# Bounds from the two-particle reduced Hamiltonian: the π and unpaired electrons of the methyleneamidogen radical with its C–H3 and C–H4 bonds stretched to 1.40 Å

The methyleneamidogen radical (CH₂N, SMILES C=[N]), with its C–H3 and C–H4 bonds stretched from 1.10 to 1.40 Å. It lies in the yz plane. Bond lengths in Å: C–N 1.21. We keep 3 electrons in 3 localized ROHF/6-31G* orbitals of the doublet, and freeze the other 12. Filled in the mean field: 1 = πx(C–N). Half filled: 2 = py(N). Empty: 3 = πx*(C–N).

H = Σ h_pq E_pq + ½ Σ (pq|rs) (E_pq E_rs − δ_qr E_ps), where E_pq = a†_p↑ a_q↑ + a†_p↓ a_q↓. It is defined by these rounded integrals, in units of 5 millihartree, with h_pq = h_qp and (pq|rs) = (qp|rs) = (rs|pq). Any others are zero.
h11 = −293, h22 = −274, h33 = −219, h13 = 29
(11|11) = 104, (11|22) = 94, (11|33) = 103, (22|22) = 114, (22|33) = 93, (33|33) = 109
(12|12) = 4, (13|13) = 31, (23|23) = 3
(11|13) = −8, (22|13) = −22, (33|13) = −4
(12|23) = −3

Proved bounds are rounded outwards, and the gaps between them come from the printed numbers. Means, estimates and other approximate numbers below are rounded one at a time, so a list of them can miss its exact total in the last digit, and one that shows as zero may just be small. The bounds and gains that are used to compare choices come from unrounded coefficients, so a proof with rounded ones can differ from them. Choices that are combined are tuned again together, so their gains do not simply add.

The aim is to bound the lowest energy E of 3 electrons from below, with a proof that diagonalizes only a two-particle matrix.

## A trial state

H is small enough to diagonalize numerically, so we use the ground state and its energy to choose a short trial state, allowing up to nine configurations and 36 determinants in all. For an upper bound, mix these configurations, where |2↑0⟩ means a†_1↑ a†_1↓ a†_2↑ acting on the vacuum, and so on:
φ1 = |2↑0⟩
φ2 = |0↑2⟩
The determinant |2↑0⟩ has the energy −2·293 − 274 + 104 + 2·94 − 4 = −572. By the Slater–Condon rules, the lower triangle of ⟨φi|H + 572|φj⟩ is
φ1: 0
φ2: 31, 152
Take ψ = 10 φ1 − 2 φ2. Then ⟨ψ|H + 572|ψ⟩ = −632 and ⟨ψ|ψ⟩ = 104, so E ≤ −572 − 632/104 ≤ −578.07.

## Putting every pair in the lowest pair state

Each of N particles belongs to N − 1 pairs, so H is the sum over all pairs of M/(N − 1), where M = h(1) + h(2) + (N − 1) v(1, 2) is Coleman's reduced Hamiltonian for two particles, and v is the repulsion. If M's lowest eigenvalue is m, then M − m is a sum of projectors on pair states, each of which contributes the square of an operator that removes a pair. There are N(N − 1)/2 pairs, so E ≥ N m/2.

Write s12 for the singlet pair state of orbitals 1 and 2, t12 for their triplets, and so on. The diagonal of M is 2 h_pp + (N − 1)(pp|pp) for s_pp, and h_pp + h_qq + (N − 1)((pp|qq) ± (pq|pq)) for s_pq and t_pq. All eigenvalues below include the off-diagonal elements too, and were bounded in exact arithmetic.

With N = 3 electrons, the diagonal is
s11 −378, s12 −371, s13 −244, s22 −320, s23 −301, s33 −220
t12 −387, t13 −368, t23 −313
Its lowest singlet and triplet eigenvalues are at least −400.29 and −388.08, so E ≥ −1.5·400.29 = −600.435.

The same can be done with the 3 holes. The completely filled state has the energy −161. Holes repel each other as electrons do, and their one-particle matrix is minus the Fock matrix of that state, h′_pq = −h_pq − Σ_r (2 (pq|rr) − (pr|rq)):
h′11 = −170, h′22 = −207, h′33 = −248, h′13 = 24

With N = 3 holes, the diagonal is
s11 −132, s12 −181, s13 −150, s22 −186, s23 −263, s33 −278
t12 −197, t13 −274, t23 −275
Its lowest singlet and triplet eigenvalues are at least −302.9 and −277.44, so E ≥ −161 − 1.5·302.9 = −615.35.

Electrons do better, so go on with electrons. The bound is still about 22.4 below the upper bound.

## Limits on how the pairs can be distributed

From now on let s12 and t12 also stand for the mean numbers of electron pairs in those states, and n1 for the mean number of electrons in orbital 1. Counting pairs gives 2 n1 = 2 s11 + Σ_q (s1q + t1q), over q ≠ 1. The bound lets all 3 pairs sit in one state, which fermions can't do. None of these quantities can be negative:
- 1.5 − Σ s, summed over all singlet states, which is half the excess of the total spin squared over its least value.
- 1 − n_p + s_pp, 2 − n_p − n_q + 2 s_pq and 6 − 3 n_p − 3 n_q + 2 t_pq, from squaring the operators that add a pair of electrons (the Q condition).
- n_p − 2 s_pp, n_p + s_pq − t_pq and 3 n_p − 3 s_pq − t_pq, from squaring the operators that flip a spin in p, or move a particle from p to q without or with a spin matrix (the G condition).
Subtracting any positive multiples of them from H only lowers it, and changes only the diagonal of M and a constant. Subtracting x s_pq or x t_pq lowers that element by 2x, and subtracting x n_p lowers each element by x for each of its particles in p.

Optimizing all 25 quantities together shows that they could raise the bound to about −584.70 (computed, not proved), and we look for a short proof that comes close to that. We add a few quantities at a time, and stop when the rest would close little of the gap to the upper bound.

## Round 1

The bound so far would be reached by about these numbers of pairs, after sharing out any under 0.1 among the rest:
s11 = 2.7, s33 = 0.3
They imply n ≈ (2.70, 0.00, 0.30), against (1.92, 1.00, 0.08) in ψ. That puts more than two electrons in orbital 1. By itself a quantity can help only if it is negative for these numbers, and it can be used most heavily if it is nearly zero in ψ. Each table has a selection of the quantities not yet subtracted. Of those that are clearly negative, it has up to seven that are most negative compared with their effect on M, and any with Σ s. Of those that are clearly positive, it has the one that is smallest in ψ. The last column is what each quantity would add alone, with the best multiples (computed, not proved).

| quantity | for these numbers | in ψ | gain |
| --- | --- | --- | --- |
| 1.5 − Σ s | −1.50 | 0.00 | 9.2 |
| n1 − 2 s11 | −2.70 | 0.00 | 11.8 |
| 1 − n2 + s22 | 1.00 | 0.00 | 0.0 |
| n3 − 2 s33 | −0.30 | 0.00 | 6.2 |
| 2 − n1 − n2 + 2 s12 | −0.70 | 0.04 | 4.4 |
| 6 − 3 n1 − 3 n2 + 2 t12 | −2.10 | 0.12 | 7.4 |
| 2 − n1 − n3 + 2 s13 | −1.00 | 0.00 | 12.0 |
| 6 − 3 n1 − 3 n3 + 2 t13 | −3.00 | 0.00 | 12.1 |

Optimizing these together, and leaving out those that add little, leads us to subtract
26.4(n3 − 2 s33) + 2.5(2 − n1 − n2 + 2 s12) + 8.5(2 − n1 − n3 + 2 s13)

This leaves the constant 22 to pay, and the diagonal of M becomes
s11 −356, s12 −367.5, s13 −284.9, s22 −315, s23 −316.4, s33 −150.2
t12 −373.5, t13 −374.9, t23 −328.4
Its lowest singlet and triplet eigenvalues are at least −375.23 and −375.23, so E ≥ −1.5·375.23 − 22 = −584.845.

## Where the slack is

As we saw, all the quantities together give about −584.70. They only change the diagonal of M. The full D, Q and G conditions, whose squares also mix different orbitals, would give about −578.68 with the same limit on the spin (both computed, not proved).

The lower bound is at most 6.78 below the upper bound. Evaluating each nonnegative part in ψ shows where that slack lies.

| part | slack |
| --- | --- |
| 26.4(n3 − 2 s33) | 0.00 |
| 2.5(2 − n1 − n2 + 2 s12) | 0.10 |
| 8.5(2 − n1 − n3 + 2 s13) | 0.00 |
| the pairs above the lowest eigenvalue of M | 6.67 |
| rounding of the total and of the rows above | 0.01 |

## Result

So, rounding outwards, −584.85 ≤ E ≤ −578.07 is proved for this Hamiltonian. The window is 6.78 wide (about 34 millihartree). Diagonalizing in floating point gives E ≈ −578.42, which isn't part of the proof.

# The same method for the π and unpaired electrons of the methyleneamidogen radical with its C–H3 and C–H4 bonds stretched to 2.30 Å

The methyleneamidogen radical (CH₂N, SMILES C=[N]), with its C–H3 and C–H4 bonds stretched from 1.10 to 2.30 Å. Bond lengths in Å: C–N 1.21. We keep 3 electrons in 3 localized ROHF/6-31G* orbitals of the doublet, and freeze the other 12. Filled in the mean field: 1 = π(C–N). Half filled: 2 = s(H3) − s(H4). Empty: 3 = π*(C–N).

H = Σ h_pq E_pq + ½ Σ (pq|rs) (E_pq E_rs − δ_qr E_ps), where E_pq = a†_p↑ a_q↑ + a†_p↓ a_q↓. It is defined by these rounded integrals, in units of 5 millihartree, with h_pq = h_qp and (pq|rs) = (qp|rs) = (rs|pq). Any others are zero.
h11 = −235, h22 = −164, h33 = −163, h13 = 6
(11|11) = 104, (11|22) = 43, (11|33) = 103, (22|22) = 69, (22|33) = 45, (33|33) = 109
(13|13) = 30
(11|13) = −9, (22|13) = 3, (33|13) = −3

The aim is to bound the lowest energy E of 3 electrons from below, with a proof that diagonalizes only a two-particle matrix.

## A trial state

H is small enough to diagonalize numerically, so we use the ground state and its energy to choose a short trial state, allowing up to nine configurations and 36 determinants in all. For an upper bound, mix these configurations, where |2↑0⟩ means a†_1↑ a†_1↓ a†_2↑ acting on the vacuum, and so on:
φ1 = |2↑0⟩
φ2 = |0↑2⟩
The determinant |2↑0⟩ has the energy −2·235 − 164 + 104 + 2·43 = −444. By the Slater–Condon rules, the lower triangle of ⟨φi|H + 444|φj⟩ is
φ1: 0
φ2: 30, 153
Take ψ = 10 φ1 − 2 φ2. Then ⟨ψ|H + 444|ψ⟩ = −588 and ⟨ψ|ψ⟩ = 104, so E ≤ −444 − 588/104 ≤ −449.65.

## Putting every pair in the lowest pair state

All eigenvalues below include the off-diagonal elements too, and were bounded in exact arithmetic.

With N = 3 electrons, the diagonal is
s11 −262, s12 −313, s13 −132, s22 −190, s23 −237, s33 −108
t12 −313, t13 −252, t23 −237
Its lowest singlet and triplet eigenvalues are at least −314.85 and −314.85, so E ≥ −1.5·314.85 = −472.275.

The same can be done with the 3 holes. The completely filled state has the energy −138. Holes repel each other as electrons do, and their one-particle matrix is minus the Fock matrix of that state, h′_pq = −h_pq − Σ_r (2 (pq|rr) − (pr|rq)):
h′11 = −131, h′22 = −81, h′33 = −212

With N = 3 holes, the diagonal is
s11 −54, s12 −126, s13 −77, s22 −24, s23 −203, s33 −206
t12 −126, t13 −197, t23 −203
Its lowest singlet and triplet eigenvalues are at least −226.84 and −203.47, so E ≥ −138 − 1.5·226.84 = −478.26.

Electrons do better, so go on with electrons. The bound is still about 22.6 below the upper bound.

## Limits on how the pairs can be distributed

From now on let s12 and t12 also stand for the mean numbers of electron pairs in those states, and n1 for the mean number of electrons in orbital 1. Counting pairs gives 2 n1 = 2 s11 + Σ_q (s1q + t1q), over q ≠ 1. None of these quantities can be negative:
- 1.5 − Σ s, summed over all singlet states, which is half the excess of the total spin squared over its least value.
- 1 − n_p + s_pp, 2 − n_p − n_q + 2 s_pq and 6 − 3 n_p − 3 n_q + 2 t_pq, from squaring the operators that add a pair of electrons (the Q condition).
- n_p − 2 s_pp, n_p + s_pq − t_pq and 3 n_p − 3 s_pq − t_pq, from squaring the operators that flip a spin in p, or move a particle from p to q without or with a spin matrix (the G condition).
Subtracting x s_pq or x t_pq lowers that element by 2x, and subtracting x n_p lowers each element by x for each of its particles in p.

Optimizing all 25 quantities together shows that they could raise the bound to about −455.92 (computed, not proved), and we look for a short proof that comes close to that.

## Round 1

The bound so far would be reached by about these numbers of pairs, after sharing out any under 0.1 among the rest:
s12 = 1.5, t12 = 1.5
They imply n ≈ (1.50, 1.50, 0.00), against (1.92, 1.00, 0.08) in ψ. The last column is what each quantity would add alone, with the best multiples (computed, not proved).

| quantity | for these numbers | in ψ | gain |
| --- | --- | --- | --- |
| 1 − n1 + s11 | −0.50 | 0.04 | 14.2 |
| n1 − 2 s11 | 1.50 | 0.00 | 0.0 |
| 1 − n2 + s22 | −0.50 | 0.00 | 15.3 |
| 3 n1 − 3 s12 − t12 | −1.50 | 2.88 | 0.0 |
| 3 n2 − 3 s12 − t12 | −1.50 | 0.12 | 0.0 |

Optimizing these together, and leaving out those that add little, leads us to subtract
30.5(1 − n2 + s22)

This leaves the constant 30.5 to pay, and the diagonal of M becomes
s11 −262, s12 −282.5, s13 −132, s22 −190, s23 −206.5, s33 −108
t12 −282.5, t13 −252, t23 −206.5
Its lowest singlet and triplet eigenvalues are at least −284.35 and −284.35, so E ≥ −1.5·284.35 − 30.5 = −457.025.

## Round 2

The bound so far would be reached by about these numbers of pairs, after sharing out any under 0.1 among the rest:
s11 = 0.9, s12 = 1, s33 = 0.1, t12 = 1
They imply n ≈ (1.90, 1.00, 0.10).

| quantity | for these numbers | in ψ | gain |
| --- | --- | --- | --- |
| 1.5 − Σ s | −0.50 | 0.00 | 0.0 |
| n1 − 2 s11 | 0.10 | 0.00 | 0.0 |
| n3 − 2 s33 | −0.10 | 0.00 | 1.1 |
| 6 − 3 n1 − 3 n2 + 2 t12 | −0.70 | 0.12 | 0.0 |
| 3 n2 − 3 s12 − t12 | −1.00 | 0.12 | 0.0 |

Optimizing these together with the ones subtracted earlier, and leaving out those that add little, leads us to subtract, in all,
35.7(1 − n2 + s22) + 28.1(n3 − 2 s33)

This leaves the constant 35.7 to pay, and the diagonal of M becomes
s11 −262, s12 −277.3, s13 −160.1, s22 −190, s23 −229.4, s33 −51.8
t12 −277.3, t13 −280.1, t23 −229.4
Its lowest singlet and triplet eigenvalues are at least −280.17 and −280.14, so E ≥ −1.5·280.17 − 35.7 = −455.955.

## Where the slack is

As we saw, all the quantities together give about −455.92. They only change the diagonal of M. The full D, Q and G conditions, whose squares also mix different orbitals, would give about −449.70 with the same limit on the spin (both computed, not proved).

The lower bound is at most 6.31 below the upper bound.

| part | slack |
| --- | --- |
| 35.7(1 − n2 + s22) | 0.00 |
| 28.1(n3 − 2 s33) | 0.00 |
| the pairs above the lowest eigenvalue of M | 6.30 |
| rounding of the total and of the rows above | 0.01 |

## Result

So, rounding outwards, −455.96 ≤ E ≤ −449.65 is proved for this Hamiltonian. The window is 6.31 wide (about 32 millihartree). Diagonalizing in floating point gives E ≈ −449.70, which isn't part of the proof.

# The same method for 3 electrons in 4 orbitals of BeN at 1.40 Å

BeN, with its nuclei 1.40 Å apart along z. We keep 3 electrons in 4 localized ROHF/cc-pVDZ orbitals of the doublet, and freeze the other 8. Filled in the mean field: 1 = σ(Be–N). Half filled: 2 = π(Be–N). Empty: 3 = π*(Be–N), 4 = σ*(Be–N).

H = Σ h_pq E_pq + ½ Σ (pq|rs) (E_pq E_rs − δ_qr E_ps), where E_pq = a†_p↑ a_q↑ + a†_p↓ a_q↓. It is defined by these rounded integrals, in units of 10 millihartree, with h_pq = h_qp and (pq|rs) = (qp|rs) = (rs|pq). Any others are zero.
h11 = −209, h22 = −145, h33 = −89, h44 = −82, h14 = 25, h23 = 19
(11|11) = 73, (11|22) = 57, (11|33) = 40, (11|44) = 51, (22|22) = 56, (22|33) = 38, (22|44) = 43, (33|33) = 37, (33|44) = 35, (44|44) = 41
(12|12) = 9, (13|13) = 2, (14|14) = 10, (23|23) = 9, (24|24) = 3, (34|34) = 4
(11|14) = −14, (11|23) = −10, (22|14) = −11, (22|23) = −12, (33|14) = −2, (33|23) = −2, (44|14) = −8, (44|23) = −5
(12|13) = −2, (12|24) = −1, (12|34) = 5, (13|24) = 2, (14|23) = 7, (24|34) = 1

The aim is to bound the lowest energy E of 3 electrons from below, with a proof that diagonalizes only a two-particle matrix.

## A trial state

H is small enough to diagonalize numerically, so we use the ground state and its energy to choose a short trial state, allowing up to nine configurations and 36 determinants in all. For an upper bound, mix these configurations, where |2↑00⟩ means a†_1↑ a†_1↓ a†_2↑ acting on the vacuum, and so on:
φ1 = |2↑00⟩
φ2 = 2|↑0↑↓⟩ − |↑0↓↑⟩ − |↓0↑↑⟩
φ3 = |0↑02⟩
The determinant |2↑00⟩ has the energy −2·209 − 145 + 73 + 2·57 − 9 = −385. By the Slater–Condon rules, the lower triangle of ⟨φi|H + 385|φj⟩ is
φ1: 0
φ2: −21, 816
φ3: 10, −6, 200
Take ψ = 50 φ1 + φ2 − 2 φ3. Then ⟨ψ|H + 385|ψ⟩ = −2460 and ⟨ψ|ψ⟩ = 2510, so E ≤ −385 − 2460/2510 ≤ −385.98.

## Putting every pair in the lowest pair state

All eigenvalues below include the off-diagonal elements too, and were bounded in exact arithmetic.

With N = 3 electrons, the diagonal is
s11 −272, s12 −222, s13 −214, s14 −169, s22 −178, s23 −140, s24 −135, s33 −104, s34 −93, s44 −82
t12 −258, t13 −222, t14 −209, t23 −176, t24 −147, t34 −109
Its lowest singlet and triplet eigenvalues are at least −277.45 and −258.92, so E ≥ −1.5·277.45 = −416.175.

The same can be done with the 5 holes. The completely filled state has the energy 139. Holes repel each other as electrons do, and their one-particle matrix is minus the Fock matrix of that state, h′_pq = −h_pq − Σ_r (2 (pq|rr) − (pr|rq)):
h′11 = −139, h′22 = −166, h′33 = −159, h′44 = −200, h′14 = 22, h′23 = 24

With N = 5 holes, the diagonal is
s11 14, s12 −41, s13 −130, s14 −95, s22 −108, s23 −137, s24 −182, s33 −170, s34 −203, s44 −236
t12 −113, t13 −146, t14 −175, t23 −209, t24 −206, t34 −235
Its lowest singlet and triplet eigenvalues are at least −245.61 and −240.7, so E ≥ 139 − 2.5·245.61 = −475.025.

Electrons do better, so go on with electrons. The bound is still about 30.2 below the upper bound.

## Limits on how the pairs can be distributed

From now on let s12 and t12 also stand for the mean numbers of electron pairs in those states, and n1 for the mean number of electrons in orbital 1. Counting pairs gives 2 n1 = 2 s11 + Σ_q (s1q + t1q), over q ≠ 1. None of these quantities can be negative:
- 1.5 − Σ s, summed over all singlet states, which is half the excess of the total spin squared over its least value.
- 1 − n_p + s_pp, 2 − n_p − n_q + 2 s_pq and 6 − 3 n_p − 3 n_q + 2 t_pq, from squaring the operators that add a pair of electrons (the Q condition).
- n_p − 2 s_pp, n_p + s_pq − t_pq and 3 n_p − 3 s_pq − t_pq, from squaring the operators that flip a spin in p, or move a particle from p to q without or with a spin matrix (the G condition).
Subtracting x s_pq or x t_pq lowers that element by 2x, and subtracting x n_p lowers each element by x for each of its particles in p.

Optimizing all 45 quantities together shows that they could raise the bound to about −389.51 (computed, not proved), and we look for a short proof that comes close to that.

## Round 1

The bound so far would be reached by about these numbers of pairs, after sharing out any under 0.1 among the rest:
s11 = 3
They imply n ≈ (3.00, 0.00, 0.00, 0.00), against (1.99, 1.00, 0.00, 0.01) in ψ. That puts more than two electrons in orbital 1. The last column is what each quantity would add alone, with the best multiples (computed, not proved).

| quantity | for these numbers | in ψ | gain |
| --- | --- | --- | --- |
| 1.5 − Σ s | −1.50 | 0.00 | 13.9 |
| 1 − n1 + s11 | 1.00 | 0.00 | 0.0 |
| n1 − 2 s11 | −3.00 | 0.00 | 18.3 |
| 2 − n1 − n2 + 2 s12 | −1.00 | 0.00 | 12.6 |
| 6 − 3 n1 − 3 n2 + 2 t12 | −3.00 | 0.01 | 13.6 |
| 2 − n1 − n3 + 2 s13 | −1.00 | 0.00 | 12.0 |
| 6 − 3 n1 − 3 n3 + 2 t13 | −3.00 | 0.01 | 17.2 |
| 2 − n1 − n4 + 2 s14 | −1.00 | 0.00 | 17.3 |

Optimizing these together, and leaving out those that add little, leads us to subtract
9.4(1.5 − Σ s) + 13.1(2 − n1 − n2 + 2 s12)

This leaves the constant 40.3 to pay, and the diagonal of M becomes
s11 −227, s12 −229.4, s13 −182.1, s14 −137.1, s22 −133, s23 −108.1, s24 −103.1, s33 −85.2, s34 −74.2, s44 −63.2
t12 −231.8, t13 −208.9, t14 −195.9, t23 −162.9, t24 −133.9, t34 −109
Its lowest singlet and triplet eigenvalues are at least −232.78 and −232.88, so E ≥ −1.5·232.88 − 40.3 = −389.62.

## Where the slack is

As we saw, all the quantities together give about −389.51. They only change the diagonal of M. The full D, Q and G conditions, whose squares also mix different orbitals, would give about −386.26 with the same limit on the spin (both computed, not proved).

The lower bound is at most 3.64 below the upper bound.

| part | slack |
| --- | --- |
| 9.4(1.5 − Σ s) | 0.00 |
| 13.1(2 − n1 − n2 + 2 s12) | 0.05 |
| the pairs above the lowest eigenvalue of M | 3.59 |

## Result

So −389.62 ≤ E ≤ −385.98 is proved for this Hamiltonian. The window is 3.64 wide (about 36 millihartree). Diagonalizing in floating point gives E ≈ −386.14, which isn't part of the proof.